BHe⁶⁺ at a bond length of 3, 4dπ state: a lower bound for an excited state, by cutting at its nodes

An electron moves around two fixed nuclei on the z axis: A, of charge 5, at z = −1.5, and B, of charge 2, at z = 1.5. The boron nucleus is A, not B. The electron's distances are a from A and b from B. In atomic units, without the constant Coulomb energy between A and B,
  H = −∇²/2 + V, with V = −5/a − 2/b.
Use the prolate spheroidal coordinates λ = (a + b)/3 and μ = (a − b)/3, and let p = λ² − μ², so that λ ≥ 1, −1 ≤ μ ≤ 1 and V = 2μ/p − 14λ/(3p). The eigenfunctions with angular momentum 1 about the axis can be taken to be (x + iy) times a function of λ times a function of μ. E is the energy of the one with one node in λ and one node in μ, named here by its united-atom limit. Numerically, E ≈ −1.32532 (computed). The task is to prove E ≥ −1.328 without a basis set.

With the factor x + iy taken out, 4.5p(H + 1.328) acts as the sum of
  L = −(λ² − 1)∂²/∂λ² − 4λ∂/∂λ + 5.976λ² − 21λ and
  M = −(1 − μ²)∂²/∂μ² + 4μ∂/∂μ + 9μ − 5.976μ².
Let F be L's eigenvalue with one node, and G be M's with one node. If −1.328 is replaced by a higher energy, F + G falls, because p > 0, and it vanishes at E. So the claim is that F + G ≥ 0. Numerically F ≈ −2.3095 and G ≈ 2.3561, so the two lower bounds can afford to lose 0.0466 between them.

To bound an eigenvalue with n nodes, cut the range at any n points. Vanishing there is n conditions, so by the min–max principle the eigenvalue is at least the lowest of the pieces' own lowest eigenvalues, for functions that vanish at the cuts. Nothing is lost if the cuts are at the true nodes. By Barta's inequality, a piece's lowest eigenvalue is at least the infimum of w = Lφ/φ, or Mφ/φ, for any smooth φ that is positive inside it. Take φ to be exp(−S) times a factor that vanishes at the cuts, with separate coefficients in S on each piece. Each round works on one variable, and first tries moving its cuts, if any are free to move. If there are none, or that wins back too little of the loss, it adds a term instead. The terms to try are drawn at random from a short list, with some constants sized from the computed mean of λ on its outermost piece. They are judged by the total over the pieces, since moving the cuts can share out a gain. Optimized values are only computed. The losses come from the printed numbers, as does the final percentage, which is rounded up.

A hydrogen-like 4d orbital with this energy has its radial node at r ≈ 1.84. At that distance from the axis in the midplane, λ = √(1 + 4r²/9), so first cut at λ = 1.6.
On 1 ≤ λ ≤ 1.6, with φ = (1.6 − λ) exp(−αλ),
  w = −α²(λ² − 1) + (4α − 21)λ + 5.976λ² − 2α(λ² − 1)/(1.6 − λ) + 4λ/(1.6 − λ).
The best choice is α ≈ 1.89, for which inf w ≈ −1.26.
On λ ≥ 1.6, with φ = (λ − 1.6) exp(−αλ),
  w = −α²(λ² − 1) + (4α − 21)λ + 5.976λ² + 2α(λ² − 1)/(λ − 1.6) − 4λ/(λ − 1.6).
The best choice is α ≈ 2.06, for which inf w ≈ −3.91.

First cut μ at the node of the united atom's spherical harmonic, μ = 0.
On −1 ≤ μ ≤ 0, with φ = −μ exp(−αμ),
  w = 2α(1 − μ²)/μ + 4 − α²(1 − μ²) + (9 − 4α)μ − 5.976μ².
The best choice is α ≈ 0.000, for which inf w ≈ −11.0.
On 0 ≤ μ ≤ 1, with φ = μ exp(−αμ),
  w = 2α(1 − μ²)/μ + 4 − α²(1 − μ²) + (9 − 4α)μ − 5.976μ².
The best choice is α ≈ 0.115, for which inf w ≈ 6.6.

Round 1. The bounds lose 1.6 on F and 13 on G, so work on G. The lowest piece is −1 ≤ μ ≤ 0. A piece's level rises as it shrinks, so adjust the cut numerically, towards equal bounds. Rounded, the new cut is at μ = −0.54, and inf w on the pieces is −0.18 and −0.48.

Round 2. The bounds lose 1.6 on F and 2.8 on G, so work on G. An attempt to move the cut gains little. The piece whose bound is furthest below its own computed level is −0.54 ≤ μ ≤ 1, where the best S is about 1.525μ, for which w is 2.5, 3.3, 3.1, 1.9 and 0.2 at μ = −0.5, −0.1, 0.2, 0.6 and 0.9. Try another term in S:
  term | inf w on each piece
  μ³ | 0.74, 1.40
  μ⁴ | 0.71, 2.14
  1/(2 − μ) | 0.80, 2.70
  ln(2 + μ) | 0.74, 2.31
  1/(2 + μ) | 0.71, 2.16
Keep 1/(2 − μ), which has the highest total, so that S = αμ + β/(2 − μ).

Round 3. The bounds lose 1.6 on F and 1.6 on G, so work on F. The lowest piece is λ ≥ 1.6. A piece's level rises as it shrinks, so adjust the cut numerically, towards equal bounds. Rounded, the new cut is at λ = 1.676, and inf w on the pieces is −2.79 and −2.77.

Round 4. The bounds lose 0.48 on F and 1.6 on G, so work on G. The lowest piece is −1 ≤ μ ≤ −0.54. A piece's level rises as it shrinks, so adjust the cut numerically, towards equal bounds. Rounded, the new cut is at μ = −0.584, and inf w on the pieces is 2.218 and 2.207.

Round 5. The bounds lose 0.48 on F and 0.15 on G, so work on F. An attempt to move the cut gains little. The piece whose bound is furthest below its own computed level is λ ≥ 1.676, where the best S is about 2.03λ, for which w is 23.98, −1.91, −2.53, 7.54 and 68.37 at λ = 1.7, 2.1, 2.9, 4.8 and 8.6. Try another term in S:
  term | inf w on each piece
  ln(λ) | −2.593, −2.044
  1/(3 + λ) | −2.594, −2.081
  λ² | −2.617, −2.773
  1/(1 + λ) | −2.585, −2.062
  ln(1 + λ) | −2.588, −2.131
On the unbounded piece, λ² or λ³ would send w to −∞, so neither is ever used there, and the last entry in such a row is just the old bound.
Keep ln(λ), which has the highest total, so that S = αλ + β ln(λ).

Round 6. The bounds lose 0.28 on F and 0.15 on G, so work on F. The lowest piece is 1 ≤ λ ≤ 1.676. A piece's level rises as it shrinks, so adjust the cut numerically, towards equal bounds. Rounded, the new cut is at λ = 1.663, and inf w on the pieces is −2.358 and −2.349.

Round 7. The bounds lose 0.049 on F and 0.15 on G, so work on G. An attempt to move the cut gains little. The piece whose bound is furthest below its own computed level is −0.584 ≤ μ ≤ 1, where the best S is about 2.117μ − 2.3/(2 − μ), for which w is 2.41, 2.40, 2.24, 2.39 and 4.30 at μ = −0.5, −0.2, 0.2, 0.6 and 0.9. Try another term in S:
  term | inf w on each piece
  ln(1 + μ²) | 2.219, 2.362
  ln(2 − μ) | 2.219, 2.383
  μ⁶ | 2.219, 2.217
Keep ln(2 − μ), which has the highest total, so that S = αμ + β/(2 − μ) + γ ln(2 − μ).

Round 8. The bounds lose 0.049 on F and 0.14 on G, so work on G. The lowest piece is −1 ≤ μ ≤ −0.584. A piece's level rises as it shrinks, so adjust the cut numerically, towards equal bounds. Rounded, the new cut is at μ = −0.5876, and inf w on the pieces is 2.3505 and 2.3498.

Round 9. The bounds lose 0.049 on F and 0.0063 on G, so work on F. An attempt to move the cut gains little. The piece whose bound is furthest below its own computed level is λ ≥ 1.663, where the best S is about 2.33361λ − 0.748 ln(λ), for which w is −2.169, −2.252, −2.340, −0.633 and 13.451 at λ = 1.7, 2.1, 2.9, 4.8 and 8.6. Try another term in S:
  term | inf w on each piece
  λ³ | −2.346, −2.349
  ln(3 + λ) | −2.344, −2.302
  1/λ | −2.343, −2.278
  ln(1 + λ) | −2.343, −2.278
  1/(3 + λ) | −2.343, −2.276
Keep 1/(3 + λ), which has the highest total, so that S = αλ + β ln(λ) + γ/(3 + λ).

Round 10. The bounds lose 0.034 on F and 0.0063 on G, so work on F. The lowest piece is 1 ≤ λ ≤ 1.663. A piece's level rises as it shrinks, so adjust the cut numerically, towards equal bounds. Rounded, the new cut is at λ = 1.66123, and inf w on the pieces is −2.3101 and −2.3103.

The bounds are now about −2.3103 and 2.3498, whose sum is safely positive. So it is enough to prove F ≥ −2.33 and G ≥ 2.33. On each piece, try subsets of the terms, and keep the fewest that leave room for rounding. Round their coefficients one at a time, optimizing the rest again. With these rounded coefficients, each piece's inequality is one for a polynomial on an interval, and is proved by Bernstein subdivision:
  1 ≤ λ ≤ 1.66123: φ = (1.66123 − λ) exp(−S) with S = 2.486λ + 13/(3 + λ) gives w ≥ −2.33
  λ ≥ 1.66123: φ = (λ − 1.66123) exp(−S) with S = 2.379λ − 0.28 ln(λ) + 7/(3 + λ) gives w ≥ −2.33
  −1 ≤ μ ≤ −0.5876: φ = (−0.5876 − μ) exp(−S) with S = 2.606μ + 2.1 ln(2 − μ) gives w ≥ 2.33
  −0.5876 ≤ μ ≤ 1: φ = (0.5876 + μ) exp(−S) with S = 2.83μ + 0.9/(2 − μ) + 3 ln(2 − μ) gives w ≥ 2.33
Hence F + G ≥ 0, and E ≥ −1.328, which is within 0.21% of the computed E.